Three strictly correlated electrons in a dot of 14 squares

In the continuous plane, the density ρ is constant on unit squares, listed with their lowest corners: A (1,0) 0.3, B (1,1) 0.6, C (2,1) 0.3, D (3,1) 0.2, E (0,2) 0.25, F (1,2) 0.3, G (2,2) 0.25, H (4,2) 0.1, J (0,3) 0.15, K (1,3) 0.2, L (3,3) 0.1, M (4,3) 0.1, P (4,4) 0.1, Q (5,4) 0.05. Pairs at distance d repel with w = 1/√(d² + 1). V is the least mean repulsion of any plan, a joint distribution of the 3 positions with density ρ.

Bounds on V are rounded outwards (lower ones down, upper ones up), and the constant κ is rounded up. Gaps come from the printed numbers.

With ∫rρ = (6.35, 6.65) and ∫r²ρ = 36.400, the mean d² of a pair is at most (36.400 − 84.545/3) ≈ 8.218, which would need a fixed centre of mass. As w is falling and convex in d², V ≥ 0.988.

A plan on cell centres becomes a continuous one, with the same distances, when all particles slide together across their cells. This one gives V ≤ 1.241:
probability | cells | d² | repulsion, rounded
0.2 | AEG | 5, 5, 4 | 0.408 + 0.408 + 0.447 = 1.263
0.05 | AFL | 4, 13, 5 | 0.447 + 0.267 + 0.408 = 1.122
0.05 | AFM | 4, 18, 10 | 0.447 + 0.229 + 0.302 = 0.978
0.15 | BCJ | 1, 5, 8 | 0.707 + 0.408 + 0.333 = 1.448
0.05 | BCP | 1, 18, 13 | 0.707 + 0.229 + 0.267 = 1.203
0.2 | BDK | 4, 4, 8 | 0.447 + 0.447 + 0.333 = 1.227
0.1 | BFH | 1, 10, 9 | 0.707 + 0.302 + 0.316 = 1.325
0.05 | BFM | 1, 13, 10 | 0.707 + 0.267 + 0.302 = 1.276
0.05 | BGQ | 2, 25, 13 | 0.577 + 0.196 + 0.267 = 1.040
0.05 | CEL | 5, 5, 10 | 0.408 + 0.408 + 0.302 = 1.118
0.05 | CFP | 2, 13, 13 | 0.577 + 0.267 + 0.267 = 1.111

For a lower bound, take any plan and round each coordinate up or down at random, independently and without bias, to a mesh of spacing h. That adds a variance of h²/6 on average, so if w″ ≤ κ the repulsion rises by at most κh²/6 for each pair and axis, or κh² in all. Here w″ peaks at d² = 1.5, and κ = 0.203 suffices. Whatever the plan, each cell's weight goes equally to its corners, giving node occupations m. So for any potential u on the nodes, the rounded plan costs at least the mesh bound, Σmu + min(repulsion − Σu), minimized over all their configurations. For h = 1, with an optimal u rounded:
y = 0, x = 1, 2: m = 0.075, 0.075; u = 0.356, 0.388
y = 1, x = 1, 2, 3, 4: m = 0.225, 0.3, 0.125, 0.05; u = 0.563, 0.667, 0.513, 0.323
y = 2, x = 0, 1, 2, 3, 4, 5: m = 0.0625, 0.2875, 0.3625, 0.1875, 0.075, 0.025; u = 0.418, 0.709, 0.841, 0.633, 0.379, 0.202
y = 3, x = 0, 1, 2, 3, 4, 5: m = 0.1, 0.225, 0.1875, 0.0875, 0.075, 0.05; u = 0.373, 0.57, 0.674, 0.52, 0.323, 0.183
y = 4, x = 0, 1, 2, 3, 4, 5, 6: m = 0.0375, 0.0875, 0.05, 0.025, 0.075, 0.0625, 0.0125; u = 0.271, 0.364, 0.396, 0.338, 0.238, 0.139, 0.04
y = 5, x = 4, 5, 6: m = 0.025, 0.0375, 0.0125; u = 0.138, 0.07, 0
Rounded down, Σmu is 1.6240 and the minimum is −0.5027, with particles at (2, 1), (1, 3) and (5, 4).

Finer meshes, with upper bounds from sliding plans across cells of side h (the best of which stands for V in gap/V), give
h | nodes | mesh bound | κh², rounded up | V ≥ | V ≤ | gap/V | time
1 | 28 | 1.121 | 0.203 | 0.918 | 1.241 | 28% | 0.03 s
1/2 | 84 | 1.153 | 0.051 | 1.102 | 1.185 | 7.1% | 0.1 s
1/3 | 168 | 1.161 | 0.023 | 1.138 | 1.175 | 3.2% | 0.4 s
1/4 | 280 | 1.1639 | 0.0127 | 1.1512 | 1.1717 | 1.7% | 2 s

Averages over the finest plan (uncertified):
one electron in | the others' centre | nearest neighbour
A, around (1.5, 0.5) | (2.1, 2.7) | 1.9
B, around (1.5, 1.5) | (2.5, 2.6) | 1.7
C, around (2.5, 1.5) | (1.9, 2.7) | 1.7
D, around (3.5, 1.5) | (1.3, 2.5) | 2.1
E, around (0.5, 2.5) | (2.7, 2.1) | 1.9
F, around (1.5, 2.5) | (3.0, 2.1) | 1.6
G, around (2.5, 2.5) | (1.5, 1.9) | 1.8
H, around (4.5, 2.5) | (1.4, 2.1) | 2.8
J, around (0.5, 3.5) | (2.3, 1.6) | 2.3
K, around (1.5, 3.5) | (2.1, 1.4) | 2.0
L, around (3.5, 3.5) | (1.6, 1.5) | 2.5
M, around (4.5, 3.5) | (1.5, 1.8) | 3.1
P, around (4.5, 4.5) | (1.7, 1.8) | 3.6
Q, around (5.5, 4.5) | (1.7, 1.8) | 4.0